Density-matrix conditions for a seven-site cluster with 12 bonds in the Hubbard model

The seven sites have one orbital each, and the 12 bonds are 1–2–…–7, 1–3, 1–7, 2–7, 3–7, 4–7 and 5–7. The Hamiltonian is H = −t Σ hᵢⱼ + U Σ nᵢ↑nᵢ↓, where hᵢⱼ = Σσ (c†ᵢσ cⱼσ + h.c.) hops along a bond. Here t = −1 and U = 8, so energies are in units of |t|.

We bound E₀, the lowest energy of this finite lattice model with six electrons and any spin, by minimizing ⟨H⟩ under conditions that every two-electron density matrix obeys. The dual solutions are verified in interval arithmetic.

Bounds are rounded outwards (lower ones down, upper ones up). Gaps, gains and their percentages come from the printed numbers.

The one-electron levels are −1.904, −1.531, −1 (twice), 0.251, 1.468 and 3.716, so six free electrons leave an open shell, with two in the two orbitals at −1. The best determinant found, with Sᶻ = 1, gives E₀ ≤ −4.141 and a Lanczos vector of spin 0 over 1225 determinants gives E₀ ≤ −4.653, a correlation energy of 0.512.

Averaged over spin rotations and the symmetry (1↔2), the one- and two-electron density matrices have 437 distinct entries, which fix ⟨H⟩ and are tied by ⟨Σnᵢ⟩ = 6 and ⟨c†c(Σnᵢ − 6)⟩ = 0. Condition D asks for ⟨A†A⟩ ≥ 0 for every combination A of products cc, which gives blocks of 28 singlet and 21 triplet pairs. Alone, it lets all 15 electron pairs take the ground state of two electrons with the one-body terms divided by 5. That energy is at least −0.6730 for a singlet and −0.6872 for a triplet, so E₀ ≥ 15×(−0.6872) = −10.3080. This puts 3.00 electrons in one orbital.

Q does the same for c†c†, and G for c†c less a constant, with 49 charge and 49 spin operators. T1 and T2 ask for ⟨A†A + AA†⟩ ≥ 0 with A made of ccc or of c†cc, in which three-electron terms cancel; T2 has 343 spin-½ and 147 spin-3/2 operators. Symmetry splits the blocks further.

conditions | largest block | seconds | E₀ ≥ | gap/correlation energy
DQ | 22 | 0.1 | −6.497 | 360%
DG | 37 | 0.2 | −5.657 | 196%
DQG | 37 | 0.3 | −5.565 | 178%
DQG + T1 | 76 | 0.8 | −5.236 | 114%
DQG + T2 terms within a bond | 63 | 0.5 | −5.484 | 162%
DQG + T2 terms on any two sites | 99 | 0.7 | −5.330 | 132%
DQG + T1 + T2 | 234 | 5.5 | −5.000 | 68%

The optima found violate the missing conditions by these lowest eigenvalues, for A with a unit vector of coefficients over distinct products of spin orbitals.

optimum | Q (singlet, triplet) | G (charge, spin) | T1 (spin ½, 3/2) | T2 (spin ½, 3/2)
D | −2.0, −0.50 | −6.0, −1.0 | −2.0, −0.50 | −6.0, −1.0
DQ | imposed | −0.27, −0.32 | −0.14, −0.11 | −0.41, −0.42
DG | −0.056, ≥ 0 | imposed | −0.12, −0.030 | −0.15, −0.077
DQG | imposed | imposed | −0.088, −0.026 | −0.11, −0.071
DQG + T1 | imposed | imposed | imposed | −0.046, −0.055

A most violated T2 operator at the DQG optimum has 2%, 59% and 39% of its weight on one, two and three sites. Of the 0.565 that T1 and T2 gain together, T1 alone brings 58% and T2 within bonds 14%. Taking one block out of DQG lowers its unrounded bound by 1.205 for D's singlets, 0.178 for G's spin block, 0.092 for Q's singlets, 0.060 for D's triplets and 0.040 for G's charge block, and by under 0.001 for Q's triplets. Some of the uncertified optimal moments compare with the symmetry-averaged trial state's as follows.

moment | DQ | DQG | all five | trial state
⟨n₁⟩ | 0.866 | 0.870 | 0.860 | 0.824
⟨n₃⟩ | 0.852 | 0.847 | 0.843 | 0.837
⟨n₄⟩ | 0.812 | 0.838 | 0.839 | 0.883
⟨n₅⟩ | 0.858 | 0.856 | 0.862 | 0.863
⟨n₆⟩ | 0.864 | 0.878 | 0.878 | 0.906
⟨n₁↑n₁↓⟩ | 0.005 | 0.007 | 0.010 | 0.006
⟨n₃↑n₃↓⟩ | 0.009 | 0.015 | 0.022 | 0.021
⟨n₄↑n₄↓⟩ | 0.008 | 0.013 | 0.019 | 0.014
⟨n₅↑n₅↓⟩ | 0.009 | 0.013 | 0.020 | 0.011
⟨n₆↑n₆↓⟩ | 0.006 | 0.008 | 0.014 | 0.006
⟨h₁₂⟩ | −0.536 | −0.466 | −0.417 | −0.351
⟨h₁₃⟩ | −0.464 | −0.484 | −0.450 | −0.388
⟨h₁₇⟩ | −0.542 | −0.484 | −0.504 | −0.625
⟨h₃₄⟩ | −0.953 | −0.727 | −0.676 | −0.688
⟨h₃₇⟩ | −0.340 | −0.334 | −0.407 | −0.429
⟨S₁·S₂⟩ | −0.097 | −0.025 | 0.027 | 0.156
⟨S₁·S₃⟩ | −0.086 | −0.068 | −0.035 | 0.114
⟨S₁·S₇⟩ | −0.189 | −0.087 | −0.096 | −0.070
⟨S₃·S₄⟩ | −0.524 | −0.236 | −0.205 | −0.363
natural occupation 2 | 1.417 | 1.282 | 1.360 | 1.405
natural occupation 3 | 1.169 | 1.154 | 1.133 | 1.002
natural occupation 4 | 1.134 | 1.103 | 1.069 | 1.000
natural occupation 5 | 0.231 | 0.444 | 0.486 | 0.594

As U varies, the first three rungs give these lower bounds.

U | best determinant | trial spin | E₀ ≤ | DQ | DG | DQG | last gap/correlation energy
−4 | −16.256 | 0 | −16.902 | −61.588 | −17.166 | −17.162 | 40%
1 | −7.742 | 1 | −7.804 | −7.979 | −7.860 | −7.848 | 71%
2 | −6.687 | 1 | −6.926 | −7.434 | −7.137 | −7.082 | 65%
4 | −5.069 | 1 | −5.721 | −6.903 | −6.302 | −6.201 | 74%
8 | −4.141 | 0 | −4.653 | −6.497 | −5.657 | −5.565 | 178%
16 | −3.766 | 0 | −4.091 | −6.232 | −5.308 | −5.184 | 336%